A one-dimensional cluster ABC with contact forces

The real line holds one particle A of mass 4, one particle B of mass 1 and one particle C of mass 4. H = Σpᵢ²/2mᵢ + Σgᵢⱼδ(xᵢ − xⱼ) over three pairs (ħ = 1), where g(AB) = −1, g(AC) = −4 and g(BC) = 0. Is ABC stable, and where is the bottom E of its spectrum?

Decimal bounds, including those on the margin of stability, are rounded outwards (lower ones down, upper ones up). Percentages come from the printed bounds.

A pair of reduced mass μ has the cusp exp(−κ|x|), with κ = −μg: κ(AB) = 1 × 4/5 = 4/5, κ(AC) = 4 × 2 = 8 and κ(BC) = 0 × 4/5 = 0. So AB is bound at −½ × 4/5 × 1 = −2/5 and AC is bound at −½ × 8 × 4 = −16.

Hall–Post: the internal kinetic energy is the sum of the pairs' relative ones with weights (mᵢ + mⱼ)/9, and each weight divides that pair's energy. That gives E ≥ −(2/5)/(5/9) − 16/(8/9) = −468/25 = −18.7200.

Barta: E is at least the least Hψ/ψ of any positive ψ. The product ψ of the three cusps cancels every δ, and decays in each gap at the rate a = Σκ of the pairs spanning it. With vᵢ = −∂ᵢ ln ψ/mᵢ, the three orderings up to reflection have
ordering | a | v | Hψ/ψ = −Σ½mv² | probability
ABC | 44/5, 8 | −11/5, 4/5, 2 | −242/25 − 8/25 − 8 = −18 | 1/22
ACB | 44/5, 4/5 | −11/5, 2, 4/5 | −242/25 − 8 − 8/25 = −18 | 5/11
BAC | 4/5, 8 | −4/5, −9/5, 2 | −8/25 − 162/25 − 8 = −74/5 | 1/2
The least value, in ABC and ACB, proves E ≥ −18. The probabilities go as 1/Πa, and averaging gives E ≤ −82/5 = −16.4000.

The v need not be a gradient. Squaring ∂ᵢ + mᵢvᵢ proves E ≥ −max Σ½mv² whenever the separation speeds of two neighbours, before and after their exchange, add up to at least −2g: 2 for AB, 8 for AC and 0 for BC. The optimum rounds to this, with v reversed and negated in mirror images.
ordering | v | Σ½mv²
ABC | −2.11, 0.84, 1.9 | 16.477
ACB | −2.11, 1.9, 0.84 | 16.477
BAC | −0.93, −1.88, 2.11 | 16.40545
In ACB, for instance, AC has 4.01 + 3.99 = 8 with CAB and CB has −1.06 + 1.06 = 0 with ABC. Hence E ≥ −16.477.

For an upper bound, let the rate in a gap depend freely on the two groups that it separates: a = 8.6 for A–BC, 0.87 for B–AC and 8.3 for C–AB.
ordering | probability, rounded to sum to 1 | v | Σ½mv² | contacts Σga
ABC | 0.0489 | −2.15, 0.3, 2.075 | 17.90 | −8.6
ACB | 0.4671 | −2.15, 1.9325, 0.87 | 17.09 | −34.4
BAC | 0.4840 | −0.87, −1.8575, 2.075 | 15.89 | −0.87 − 33.2 = −34.07
The unrounded entries give E ≤ −16.4268, and sums of 3, 8 and 24 such functions give −16.4314, −16.4347 and −16.4351 (0.39 s).

Against E ≤ −16.4351, relative gaps are 14% for Hall–Post, 9.5% for Barta and 0.049% for the unrounded v, whose bound is −16.4432 (6 ms). Uncertified, the optimum's multipliers (and the trial state) give probability 0.473 (0.478) to BAC, 0.475 (0.472) to ACB and 0.052 (0.050) to ABC, while ⟨δ⟩ is 0.88 (0.86) for AB, 8.00 (8.00) for AC and 0.80 (0.80) for BC.

Thresholds are −16 for B + AC, −2/5 for C + AB and 0 for A + BC. So ABC is stable, by at least 0.4351 and at most 0.4432, against B + AC.